Jaynes–Cummings–Hubbard model on the body-centred cubic lattice at filling 1

Each site of the infinite body-centred cubic lattice holds any number of photons a, and one two-level atom with lowering operator σ, so that n = a†a + σ†σ counts excitations. A site has 8 neighbours.
H = −Σ_⟨ij⟩ K_ij + Σ u_i, with K_ij = a_i†a_j + h.c. and u = −50σ†σ − 100(a†σ + σ†a).
Bound e, the lowest energy per site at mean density ⟨n⟩ = 1.

Bounds and percentage ranges are rounded outwards (lower ends down, upper ends up), and the tail's coefficients down. Gaps and other percentages come from the printed numbers.

Anderson's bound writes H as a sum of overlapping cluster Hamiltonians h, each at least its lowest level. A chemical potential handles the density: replacing u by v = u + 52n shifts e by 52. Each h conserves N = Σ n, so small N can be diagonalized (levels at or near the minimum are rounded down, to certified floors). For the tail of large N, h is bounded by a sum of one-site floors, since ±K_ij ≤ n_i + n_j, and a tangent to the lower polariton, −25 − √(625 + 10000n), gives u ≥ −31329/304 − (625/19)n.
A bond has h = −K₁₂ + (1/8)(v₁ + v₂). On |σ, σ⟩, |a, σ⟩, |a, a⟩, |aσ, 0⟩, |a², 0⟩ (symmetrized) it is [1/2, −(25/2)√2, 0, 0, 0; −(25/2)√2, 27/4, −(25/2)√2, −1, 0; 0, −(25/2)√2, 13, 0, −2; 0, −1, 0, 27/4, −(25/2)√2; 0, 0, −2, −(25/2)√2, 13]. For N = 0…5 the lowest levels are 0, −9.898, −19.1131, −19.013, −18.235, −16.914. For whole n the floor is (211/152)n − 12.882 ≥ 1.3n − 12.882 on each end, so h ≥ 1.3N − 25.764, which is at least −17.964 from N = 6 on. So e ≥ −52 + 4 × (−19.1131) ≥ −128.453.

Trial states bound e from above. The best Gutzwiller product of one-site states that was found has n = 1. On-site energy −128.0776 and hopping 0 give e ≤ −128.077. Products of clusters of 2 sites, holding 1/8 of the bonds, give −128.083. Those of 4 sites, holding 1/4 of the bonds, give −128.089. A pair gas starts from n = 1 everywhere, each site in its lowest state, with energy −128.078. Exciting a bond to the normalized first-order correction to its two sites costs Δ = 87.84, with matrix element τ = 1.016. Let ψ be the square root of a distribution that excites disjoint bonds with weight y² each, y = 0.012. As ψ ≥ 0 and no off-diagonal element of H is positive, other hops can be dropped, and a bond that is excited with probability w adds at most w(Δ − 2τ/y). The monomer–dimer recursion gives w ≥ 0.0001436. With 4 bonds per site that adds at most −0.046, so e ≤ −128.124.

In the table, a cluster's bonds first have equal weights within a class, each with its share of its ends. Then each u, n and bond gets its own weight. The chemical potential is optimized for every entry. Sectors up to the listed N are certified one by one, on symmetric states, which hold the lowest level by Perron–Frobenius. An asterisk means that the tail's floor is reached, so a higher N could do better. Gaps from the reweighted bounds to −128.124 are relative to T = 0.0973, the size of the retained hopping energy in the pair gas.
clusters | sites | N ≤ | states in the largest sector | e ≥ (equal) | e ≥ (reweighted) | gap | seconds
bonds | 2 | 18 | 37 | −128.453 | −128.453 | 338% | 0.1
pairs of adjacent bonds | 3 | 10 | 211 | −128.332 | −128.289* | 170% | 0.4
4-rings | 4, 4 | 12 | 666 | −128.268 | −128.268 | 148% | 1

For the 4-rings, leaving the weights of n, of u or of the bonds unoptimized gives −128.268, −128.268 or −128.268. With all weights free, also making equivalent sites agree on every P(n) up to n = 4 adds nothing visible. Thus −128.268 ≤ e ≤ −128.124, and the Gutzwiller bound is too high by 48% to 197% of T.

With the hopping scaled by s, using reweighted 4-rings (the Gutzwiller bound stays at −128.077):
s | e ≥
1/4 | −128.090
1/2 | −128.125
3/4 | −128.185
5/4 | −128.377
3/2 | −128.513
2 | −128.866
As e is concave in s, the true hopping energy at s = 1 is at least (−128.866 + 128.124)/1 = −0.742 and at most (−128.124 + 128.09)/0.75 < −0.045.